A moment bootstrap for the Hubbard model on the kagome lattice at n = 2/3

Spin-½ electrons move on an infinite two-dimensional lattice with sites A, B and C in each cell. Each cell's bonds, with the far end's cell offset in brackets, are A–B, A–C, B–C, B–A(1,0), C–A(0,1), B–C(1,−1). Each site has four bonds.

  H = −Σ_bonds t T_ij + Σ_sites U d_i,

with T_ij = Σ_σ (c†_iσ c_jσ + h.c.), n_i = n_i↑ + n_i↓ and d_i = n_i↑ n_i↓. Here t = 1 and U = 3. There are n = 2/3 electrons per site, or 2 per cell, and e is the ground-state energy per site. Which families of operators raise the lower bound on e most?

Bounds on e are rounded outwards (lower ones down, upper ones up). Gaps and percentages come from the rounded bounds.

For any operators O_a, the matrix ⟨O_a† O_b⟩ is positive semidefinite. The expectation values (moments) of a ground state averaged over the symmetries of H obey this. So the least energy of all symmetric moments that do, and that have the given density, is a lower bound, which a sum of squares certifies. Sites are named by position, so B10 is site B of cell (1,0). The equation of motion
  [c↑(A11), H] = −[c↑(B01) + c↑(C10) + c↑(B11) + c↑(C11)] + 3 n↓(A11) c↑(A11)
suggests which O to try.

Positive density matrices on single bonds, kept throughout, give e ≥ −2.4400. At that optimum the amplitudes g = ⟨c†_i↑ c_j↑⟩ around a site have Σg² = 4 × 0.3305² ≈ 0.437, above Pauli's limit ⟨n↑⟩(1 − ⟨n↑⟩) = 0.333 × 0.667 ≈ 0.222. Operators are taken from windows: those of radius 0 to 2, counted in bonds, around the sites A00 B00 hold 2, 7 and 17 sites. Taking as O every c_i and c†_i in the largest window gives −1.7474. That optimum has Σg² = 4 × 0.220² ≈ 0.194. The site is empty, spin up, spin down or doubly occupied with probabilities 0.3377, 0.32895, 0.32895 and 0.0044, for which Cauchy–Schwarz allows 0.32895(√0.3377 + √0.0044)² ≈ 0.138, so no state has these moments. Adding b_iσ = (2n_i,−σ − 1)c_iσ gives −1.5222. With windows of radius 0, 1 and 2 this bound is −2.4400, −1.5931 and −1.5222.

Upper bounds come from trial states. Uncorrelated sites, filled at random so as to minimize just the on-site terms, have energy 0. A Hartree–Fock state with no appreciable local spins and about equal densities on all sites gives e ≤ −1.3829. Separate strips holding 8/9 of the bonds, in matrix-product states of bond dimension 50, give e ≤ −1.3056. A gap is the distance from a lower bound to −1.3829, relative to the energy 1.3829 gained over the uncorrelated sites.

Each round now tries every remaining family and keeps the best. One-site operators fill the window of radius 2, and the others that of radius 1, which has 9 bonds. Here a pair i, j is a bond; a triple i, j, k is any three connected sites; l is two bonds from i; ñ_i = n_i − 1; S is the spin. Adjoints and all spin components are included. The 3-site ρ is the density matrix of the sites A00 B00 C00, A01 B01 C10 and A00 B00 A10. A ground state also has ⟨[H, O]⟩ = 0, which is tried for number-conserving O of low degree whose equation needs no new moments. Trials above a size limit were skipped. Each entry is the rise of the rounded lower bound, in percent of the distance 0.1393 from −1.5222 to the upper bound, and 0 stands for anything under 0.05.
family | new moments at first | round 1 | round 2 | round 3 | round 4
{n_i, n_i², S_i, c†_i c_j} | 149 | 0 | 0 | 0.3 | 0
{c_i c_i, c_i c_j} | 53 | 0 | 0 | 0.2 | 0
ñ_i c_j | 105 | 5.7 | 1.7 | 2.9 | kept
S_i c_j | 132 | 9.5 | kept | kept | kept
c†_i c_j c_j | 106 | 0.9 | 0.3 | 1.4 | not tried
S_i S_j | 29 | 0 | 0 | 0 | 0
ñ_i ñ_j | 13 | 0 | 0 | 0 | 0
c†_i c_j c_k | 793 | 2.8 | 2.9 | kept | kept
c†_i c_l | 52 | 0 | 0 | 0 | 0
S_i c_l | 175 | 6.0 | 2.4 | 2.7 | not tried
3-site ρ | 114 | 0 | 0.1 | 0.4 | 0
⟨[H, O]⟩ = 0 | 0 | 0 | 0 | 0.1 | 0.1
Once c†_i c_j c_k is in, the gain from c†_i c_j c_j grows from 0.3% to 1.4%. Most of what ñ_i c_j offered in round 1 is also supplied by S_i c_j.

In the ladder each row adds to those above it. The last columns are some uncertified means at one optimum. Sums and limits use their unrounded values.
added | moments | largest matrix | seconds for this solve alone | lower bound | gap | d_i | T_ij | S_i·S_j | Σg² | its Cauchy–Schwarz limit
bonds only | 10 | 4 | <0.1 | −2.4400 | 76% | 0.068 | 1.322 | −0.148 | 0.437 | 0.212
c_i | 23 | 17 | <0.1 | −1.7474 | 26% | 0.004 | 0.880 | −0.243 | 0.194 | 0.138
b_i | 53 | 34 | <0.1 | −1.5222 | 10% | 0.053 | 0.841 | −0.157 | 0.177 | 0.204
S_i c_j | 185 | 52 | 0.2 | −1.5090 | 9.1% | 0.062 | 0.847 | −0.096 | 0.179 | 0.209
c†_i c_j c_k | 1186 | 118 | 5 | −1.5049 | 8.8% | 0.064 | 0.848 | −0.093 | 0.180 | 0.210
ñ_i c_j | 1433 | 136 | 6 | −1.5008 | 8.5% | 0.065 | 0.848 | −0.092 | 0.180 | 0.211
⟨[H, O]⟩ = 0 | 1433 | 136 | 7 | −1.5007 | 8.5% | 0.066 | 0.850 | −0.092 | 0.181 | 0.211

From the bound −1.5007 after round 4, leaving out c_i costs 0.0842; b_i costs 0.0350; S_i c_j costs 0.0086; c†_i c_j c_k costs 0.0059; ñ_i c_j costs 0.0040; ⟨[H, O]⟩ = 0 costs 0.0001.

The gap 0.1178 of the best bound splits among the terms of H by the difference of their uncertified means:
term | coefficient per site | mean in the bound | in the best trial state | part of the gap
d_i | 3 | 0.06636 | 0.11111 | 0.1343
T_ij | −2 | 0.84983 | 0.85815 | −0.0166
These approximate parts add up to 0.1177.

Result: −1.5007 ≤ e ≤ −1.3829, a gap of 8.5%.